The best order of 7 unequal screened charges in a linear harmonic trap

7 classical particles move on the x axis: 3 of kind A (charge q = 3, trap energy 1.5x²), 2 of kind B (charge q = 4, trap energy 2x²) and 2 of kind C (charge q = 6, trap energy 3x²). A pair at distance r adds qq′ exp(−r)/r. Find the order in the ground state, and enclose its energy E₀.

Bounds, including the cost of other orders, are rounded outwards (lower ones down, upper ones up), and the closest rival's energy down and its slack up. Percentages come from the printed bounds.

Clusters first. Write each trap energy as kx²/2. The k total 29, so Lagrange's identity bounds the trap energy below by Σ_pairs kk′r²/58, and each pair can be minimized alone.
pair | number | energy | best r | minimum
AA | 3 | (9/58)r² + 9 exp(−r)/r | 2.183 | 1.2041
AB | 6 | (6/29)r² + 12 exp(−r)/r | 2.183 | 1.6055
AC | 6 | (9/29)r² + 18 exp(−r)/r | 2.183 | 2.4082
BB | 1 | (8/29)r² + 16 exp(−r)/r | 2.183 | 2.1407
BC | 4 | (12/29)r² + 24 exp(−r)/r | 2.183 | 3.2110
CC | 1 | (18/29)r² + 36 exp(−r)/r | 2.183 | 4.8165
So E₀ ≥ 47.49. The sum of a triple's three such pair energies has the minimum (certified as below) AAA 4.712 (×1), ABA 5.623 (×6), ACA 7.365 (×6), ABB 6.888 (×3), ACB 8.953 (×12), ACC 12.064 (×3), BCB 10.785 (×2), BCC 14.365 (×2). Each pair lies in 5 triples, and dividing the total by 5 gives E₀ ≥ 59.44. The 35 clusters of 4, divided by 10, give 70.23. The 21 clusters of 5, divided by 10, give 79.56.

In a fixed order each pair energy is convex in x′ − x, so it lies above its tangent at trial positions, a constant force qq′ e⁻ʳ(1 + r)/r². The particles then decouple. With G the net force on one from the others, minimizing kx²/2 − Gx gives E ≥ E_trial − Σ (kx − G)²/(2k) for that whole order. Take AABCCBA at −3.149, −2.189, −1.29, −0.252, 0.904, 2.01, 3.075. For each later particle, a row gives the distance, the pair energy and the force on that particle.
A₁ | 0.96, 3.589621, 7.3288 | 1.859, 1.005885, 1.547 | 2.897, 0.342904, 0.4613 | 4.053, 0.077144, 0.0962 | 5.159, 0.013369, 0.016 | 6.224, 0.002865, 0.0033
A₂ | 0.899, 5.432388, 11.4751 | 1.937, 1.339413, 2.0309 | 3.093, 0.26401, 0.3494 | 4.199, 0.042898, 0.0531 | 5.264, 0.008847, 0.0105
B₃ | 1.038, 8.188724, 16.0777 | 2.194, 1.219362, 1.7751 | 3.3, 0.178827, 0.233 | 4.365, 0.034954, 0.043
C₄ | 1.156, 9.801674, 18.2806 | 2.262, 1.104955, 1.5934 | 3.327, 0.194233, 0.2526
C₅ | 1.106, 7.180033, 13.6719 | 2.171, 0.945713, 1.3813
B₆ | 1.065, 3.884258, 7.5314
particle | G | kx | slack
A₁ | −9.4526 | −9.447 | 5.2×10⁻⁶
A₂ | −6.5902 | −6.567 | 9.0×10⁻⁵
B₃ | −5.1067 | −5.16 | 0.00036
C₄ | −1.5567 | −1.512 | 0.00017
C₅ | 5.4481 | 5.424 | 4.8×10⁻⁵
B₆ | 8.036 | 8.04 | 2.0×10⁻⁶
A₇ | 9.2221 | 9.225 | 1.4×10⁻⁶
The rows' pair energies sum to 5.031788 + 7.087556 + 9.621867 + 11.100862 + 8.125746 + 3.884258, and the trap adds 50.295881. The minimum for AABCCBA is therefore in [95.14728, 95.14796].

trial for AABCCBA | lower | upper | gap/E₀
equal spacing 1 from −3.1, matched to the equilibrium | 80 | 97 | 18%
equilibrium rounded to 0.1 | 92.7 | 95.3 | 2.7%
equilibrium rounded to 0.01 | 95.111 | 95.150 | 0.041%
equilibrium rounded to 0.001 | 95.14728 | 95.14796 | 0.00071%
Measured from the final upper bound, the cluster bounds leave 50%, 38%, 26% and 16%.

The closest rival, AACCBBA, taken at −3.107, −2.137, −1.097, 0.064, 1.093, 2.055, 3.112, has the unbalanced forces −0.005, −0.019, 0.009, 0.041, −0.047, 0.036, −0.014, so it can't go below its energy less its slack, 95.2291 − 0.0007 = 95.2284. Certifying all 108 orders (up to reflection) at their equilibria, in interval arithmetic, took 0.3 s. The table has the lowest 14 and the highest two.
rank | order | spacings | E, at least
1 | AABCCBA | 0.96, 0.90, 1.04, 1.16, 1.11, 1.06 | 95.14793
2 | AACCBBA | 0.97, 1.04, 1.16, 1.03, 0.96, 1.06 | 95.2290
3 | AACBCBA | 0.97, 1.04, 1.02, 1.02, 1.10, 1.06 | 95.456
4 | ABACCBA | 1.05, 0.88, 0.95, 1.15, 1.11, 1.06 | 95.481
5 | ABCACBA | 1.06, 1.10, 0.93, 0.93, 1.10, 1.06 | 95.811
6 | AABCCAB | 0.96, 0.90, 1.04, 1.15, 1.01, 1.00 | 95.823
7 | AACCBAB | 0.97, 1.04, 1.16, 1.02, 0.87, 0.99 | 95.950
8 | AABCBCA | 0.96, 0.90, 1.03, 1.02, 1.06, 1.22 | 95.959
9 | AAACCBB | 0.95, 0.82, 0.96, 1.15, 1.08, 1.10 | 95.990
10 | AABBCCA | 0.96, 0.89, 0.90, 1.01, 1.21, 1.22 | 96.130
11 | AACBCAB | 0.97, 1.04, 1.02, 1.02, 1.01, 1.00 | 96.137
12 | ABACCAB | 1.05, 0.88, 0.95, 1.15, 1.01, 1.00 | 96.15
13 | ABCCAAB | 1.06, 1.10, 1.15, 0.95, 0.79, 0.99 | 96.22
14 | AACCABB | 0.97, 1.04, 1.16, 0.94, 0.86, 1.08 | 96.23
107 | CABAABC | 1.04, 0.83, 0.78, 0.71, 0.81, 1.13 | 102.54
108 | CBAAABC | 1.13, 0.81, 0.71, 0.71, 0.81, 1.13 | 102.85
The first equilibrium's energy is at most 95.14794. So 95.14793 ≤ E₀ ≤ 95.14794, and the ground state is AABCCBA. Any inequivalent order costs at least 0.081 more, about 0.085% of E₀.